Proving the ground-state spin of a seven-site cluster with 11 bonds as the repulsion varies

The seven sites have one orbital each, and the 11 bonds are 1–2–3–4–5, 6–7, 1–3, 1–5, 1–6, 2–5, 2–6 and 3–6. The Hamiltonian is H = −t Σ hᵢⱼ + U Σ nᵢ↑nᵢ↓, where hᵢⱼ = Σσ (c†ᵢσ cⱼσ + h.c.) hops along a bond. Here t = 1, so energies are in units of t.

E(S) is the finite model's lowest energy with six electrons and total spin S. Which spin is lowest at each point of 6 ≤ U ≤ 16?

Lower bounds are rounded down, intervals where the spin is proved are rounded inwards, and those that contain a crossing outwards. Percentages come from the printed intervals.

The one-electron levels are −3.547, −1, −0.242, 0, 1, 1.592 and 2.197, so six free electrons close a shell below a gap of 0.242. Values on a grid prove nothing in between, but each E is a minimum of functions linear in U, and so is concave. It therefore lies above the chord through any two lower bounds, between their points, and below the straight line ⟨H(U)⟩ of any one trial state, whose slope is that state's number of doubly occupied sites. The lower bounds below come from verified Cholesky factorizations (the numbers of multiplets are 490 for S = 0 and 588 for S = 1; 1.9 s in all), and the lines from the lowest state at each point, rounded upwards.

U | E(0) ≥ | line above E(0) | E(1) ≥ | line above E(1) | other spins ≥
6 | −5.2744 | −7.1608 + 0.3145U | −5.2474 | −7.1234 + 0.3127U | −4.5551
7 | −4.9898 | −6.7908 + 0.2574U | −4.9671 | −6.7234 + 0.251U | −4.3356
8 | −4.7554 | −6.4622 + 0.2134U | −4.7403 | −6.3782 + 0.2048U | −4.1566
9 | −4.5599 | −6.1707 + 0.179U | −4.5539 | −6.0813 + 0.1698U | −4.0092
10 | −4.3950 | −5.9117 + 0.1517U | −4.3982 | −5.8251 + 0.1427U | −3.8864
11 | −4.2548 | −5.6808 + 0.1297U | −4.2666 | −5.6028 + 0.1215U | −3.7828
12 | −4.1344 | −5.4741 + 0.1117U | −4.1538 | −5.4087 + 0.1046U | −3.6946
14 | −3.9400 | −5.1215 + 0.0844U | −3.9712 | −5.0868 + 0.0797U | −3.5526
16 | −3.7915 | −4.8354 + 0.0653U | −3.8299 | −4.8319 + 0.0627U | −3.4437

The lines above E(1) from U = 14 and 16 meet at U ≈ 14.994, at a height of −3.8918. The nearest rival chord, under E(0), is at −3.8662 there and clears both ends too, so S = 1 on that whole interval. Between U = 9 and 10, the chord under E(1) minus the line −6.1707 + 0.179U above E(0) goes from 0.0058 to −0.0175, which gives S = 0 from 9 up to 9.24. Between U = 10 and 9, the chord under E(0) minus the line −5.8251 + 0.1427U above E(1) goes from 0.0031 to −0.0191, which gives S = 1 from 10 down to 9.87. The points were chosen one at a time, each near the middle of a long stretch that was still open. Using every interval's chords and the lines from its two ends, they decide this much:

point added | proved | share of the range left open
6 and 16 | S = 0 on (6, 6.15); S = 1 on (15.57, 16) | 94%
12 | S = 0 on (6, 6.19); S = 1 on (11.78, 13.01) and (14.39, 16) | 70%
8 | S = 0 on (6, 6.43) and (7.64, 8.22); S = 1 on (11.63, 13.01) and (14.39, 16) | 60%
10 | S = 0 on (6, 6.43) and (7.64, 8.34); S = 1 on (9.92, 10.25), (11.26, 13.01) and (14.39, 16) | 52%
9 | S = 0 on (6, 6.43) and (7.64, 9.24); S = 1 on (9.87, 10.25), (11.26, 13.01) and (14.39, 16) | 42%
14 | S = 0 on (6, 6.43) and (7.64, 9.24); S = 1 on (9.87, 10.25) and (11.26, 16) | 29%
7 | S = 0 on (6, 9.24); S = 1 on (9.87, 10.25) and (11.26, 16) | 16%
11 | S = 0 on (6, 9.24); S = 1 on (9.87, 16) | 6.3%

The singlet and the triplet cross somewhere in 9.24 ≤ U ≤ 9.87. At U = 10 their lines' slopes are 0.1517 and 0.1427, so raising U favours the triplet.